C₂¹¹⁺ at a bond length of 1, lowest δg state: a two-sided bound from Temple's inequality, and the terms that raise the lower bound

An electron moves around two fixed nuclei on the z axis: A, of charge 6, at z = −0.5, and B, of charge 6, at z = 0.5. Its distances are a from A and b from B. E is the lowest level with angular momentum 2 about the z axis. In atomic units, without the constant Coulomb energy between A and B,
  H = −∇²/2 + V, with V = −6/a − 6/b.
The task is to bound E from both sides, without a basis set. Proved bounds are rounded outwards at each step, starting from unrounded values. The window and the final percentages come from the printed energies, and a number after “at most” is rounded up.

Use the prolate spheroidal coordinates λ = a + b and μ = a − b, and let p = λ² − μ², so that λ ≥ 1, −1 ≤ μ ≤ 1 and V = −24λ/p. The lowest state is unique and has no nodes beyond those that its symmetry forces, so it is χ times a function of λ and μ that is even in μ, where χ = (x + iy)². As ∇²χ = 0, ∇²(χf) = χΔf, where Δf = ∇²f + 2∇χ·∇f/χ. Then
  |∇λ|² = 4(λ² − 1)/p, |∇μ|² = 4(1 − μ²)/p, ∇λ·∇μ = 0, Δλ = 24λ/p, Δμ = −24μ/p.

Let E₁ be the next level among states of this form, or the start of their continuum if there is none. On these states (H − E)(H − E₁) ≥ 0, as no level lies between. For a trial state with mean ⟨H⟩ < E₁ and variance σ² = ⟨H²⟩ − ⟨H⟩², that gives
  ⟨H⟩ − σ²/(E₁ − ⟨H⟩) ≤ E ≤ ⟨H⟩ (Temple's inequality).
E₁ may be replaced by a proved lower bound that is still above ⟨H⟩, but not by a variational estimate, which is too high. So first bound E₁ from below.

In every state of this symmetry ⟨1/a⟩ = ⟨1/b⟩, so both nuclei may be put at A. Dropping the condition on parity can then only lower each level. The result is hydrogen-like, with levels −72/n², and among all states with this angular momentum about the axis there is one with n = 3 below those with n = 4. This proves E₁ ≥ −4.5.

So use E₁ ≥ −4.5. Now take ψ = χP exp(−S). For any function g,
  H(χg exp(−S)) = χ(Wg + ∇S·∇g − Δg/2) exp(−S), with W = V + ΔS/2 − |∇S|²/2.
The variance is the mean square of Hψ/ψ − ⟨H⟩, the deviation of the local energy. Each round shows how much of it lies in a few regions, but chooses its term by scanning a fixed list of 11 terms for P and 2 for S. A constant in a denominator is tried at two values, and the better is used. Terms are ranked by the lower bound that they give. The best term, one of the next four, the one with the lowest ⟨H⟩ and a few drawn at random are shortlisted and optimized more thoroughly, and the best of them is kept. A large variational calculation, which is no part of the proof, is done first to set the regions and the constants, to measure gains and to judge when to stop.
The tables below are only computed. Those of the shortlists use unrounded values, and leave out near-ties with the best. For each state that is kept, P is optimized again after S is rounded, and ⟨H⟩ and σ² are enclosed by quadrature with rigorous error bounds.

Start with S = 1.62λ and P = 1. The local energy is
  W = −5.2488(λ² − 1)/p − 4.56λ/p,
so its mean and variance follow from those of its terms, which are shown rounded:
  term | mean | covariances with the terms so far
  (λ² − 1)/p | 0.82182 | 0.01352
  λ/p | 0.44379 | −0.01479, 0.02037
Then ⟨H⟩ ≈ −6.33725 and σ² ≤ 0.0881. Temple's correction is at most 0.0881/1.83 ≤ 0.0482, which proves −6.3855 ≤ E ≤ −6.3372.

Round 1. Of four regions, which may overlap, those with the most variance are:
  region | probability | share of σ² | mean deviation there
  min(a, b) < 0.6 | 6% | 52% | −0.40
  λ < 1.61 | 8% | 37% | 0.04
  λ > 3.54 | 10% | 7% | 0.23
With S = αλ, some shortlisted terms for P have these values of ∇S·∇g − Δg/2:
  g = μ²/λ: (−4/λ + 4μ²/λ³ + 4αμ²/λ² + 36μ²/λ − 4αμ²)/p
  g = λ²μ²: (−4λ² + 4μ² − 8αλμ² + 8αλ³μ²)/p
  g = λ³: (12λ − 12αλ² − 48λ³ + 12αλ⁴)/p
With all the parameters optimized again for each shortlisted term:
  term | its coefficient | ⟨H⟩ | σ² | lower bound
  μ²/λ in P | 0.30 | −6.34291 | 0.0296 | −6.3590
  λ²μ² in P | 0.039 | −6.34062 | 0.0647 | −6.3757
  μ⁴ in S | −0.18 | −6.34256 | 0.0503 | −6.3699
  λ³ in P | −0.0013 | −6.33989 | 0.0819 | −6.3844
  μ² in S | −0.23 | −6.34642 | 0.0125 | −6.3532
Keep μ² in S. Rounded, S = 1.624λ − 0.23μ² and P = 1.
Then ⟨H⟩ ≈ −6.346423 and σ² ≤ 0.0126. Temple's correction is at most 0.0126/1.84 ≤ 0.00685, which proves −6.35328 ≤ E ≤ −6.34642.

Round 2. Of four regions, which may overlap, those with the most variance are:
  region | probability | share of σ² | mean deviation there
  min(a, b) < 0.6 | 7% | 15% | 0.02
  λ < 1.61 | 8% | 14% | 0.05
  λ > 3.54 | 10% | 45% | 0.22
With S = αλ + βμ², some shortlisted terms for P have these values of ∇S·∇g − Δg/2:
  g = μ²: (−4 + 28μ² + 16βμ² − 16βμ⁴)/p
  g = λ²μ²: (4(μ² − λ²) + 8α(λ³μ² − λμ²) + 16β(λ²μ² − λ²μ⁴))/p
  g = 1/(5 + λ): (4α(1 − λ²)/(5 + λ)² + 12λ/(5 + λ)² + 4(1 − λ²)/(5 + λ)³)/p
  g = λ³: (12λ − 12αλ² − 48λ³ + 12αλ⁴)/p
  g = λ²: (4 − 8αλ − 28λ² + 8αλ³)/p
With all the parameters optimized again for each shortlisted term:
  term | its coefficient | ⟨H⟩ | σ² | lower bound
  μ² in P | no gain (meaning under about 1% of what is left to gain)
  λ²μ² in P | −0.0030 | −6.34649970 | 0.0123 | −6.35314
  1/(5 + λ) in P | −3.4 | −6.34986428 | 4.55×10⁻⁵ | −6.3498889
  λ³ in P | −0.0019 | −6.34932611 | 0.00415 | −6.35157
  λ² in P | −0.015 | −6.34951115 | 0.00256 | −6.35089
Keep 1/(5 + λ) in P. Rounded, S = 1.772λ − 0.233μ² and P = 1 − 3.38/(5 + λ).
Then ⟨H⟩ ≈ −6.34986505 and σ² ≤ 4.43×10⁻⁵. Temple's correction is at most 4.43×10⁻⁵/1.84 ≤ 2.41×10⁻⁵, which proves −6.3498892 ≤ E ≤ −6.3498650.

Round 3. Of four regions, which may overlap, those with the most variance are:
  region | probability | share of σ² | mean deviation there
  min(a, b) < 0.6 | 7% | 43% | −0.003
  λ < 1.61 | 9% | 36% | −0.001
  λ > 3.54 | 9% | 23% | −0.010
With S = αλ + βμ², some shortlisted terms for P have these values of ∇S·∇g − Δg/2:
  g = μ⁶: (−60μ⁴ + 132μ⁶ + 48βμ⁶ − 48βμ⁸)/p
  g = 1/λ²: (12/λ⁴ + 8α/λ³ + 12/λ² − 8α/λ)/p
With all the parameters optimized again for each shortlisted term:
  term | its coefficient | ⟨H⟩ | σ² | lower bound
  μ⁴ in S | 0.0062 | −6.34986509 | 2.47×10⁻⁵ | −6.3498784
  μ⁶ in P | −0.0023 | −6.34986512 | 2.78×10⁻⁵ | −6.3498801
  1/λ² in P | −0.0045 | −6.34986891 | 2.25×10⁻⁵ | −6.3498811
  λ² in P | 0.016 | −6.34986909 | 2.14×10⁻⁵ | −6.3498807
Keep μ⁴ in S, although λ² in P gives a lower ⟨H⟩. Rounded, S = 1.772λ − 0.237μ² + 0.006μ⁴ and P = 1 − 3.38/(5 + λ).
Then ⟨H⟩ ≈ −6.34986596 and σ² ≤ 2.33×10⁻⁵. Temple's correction is at most 2.33×10⁻⁵/1.84 ≤ 1.27×10⁻⁵, which proves −6.3498787 ≤ E ≤ −6.3498659.
The last table's best bound is within the search's tolerance of the large calculation's E, so stop here.

The window is 1.3×10⁻⁵ wide, at most 2.1×10⁻⁶ of the binding energy below the continuum for this symmetry at 0. The large variational calculation gives E ≈ −6.3498701 and E₁ ≤ −3.77 (computed). So 67% of the window lies below E, and a better bound on E₁ could cut Temple's correction by at most 29%.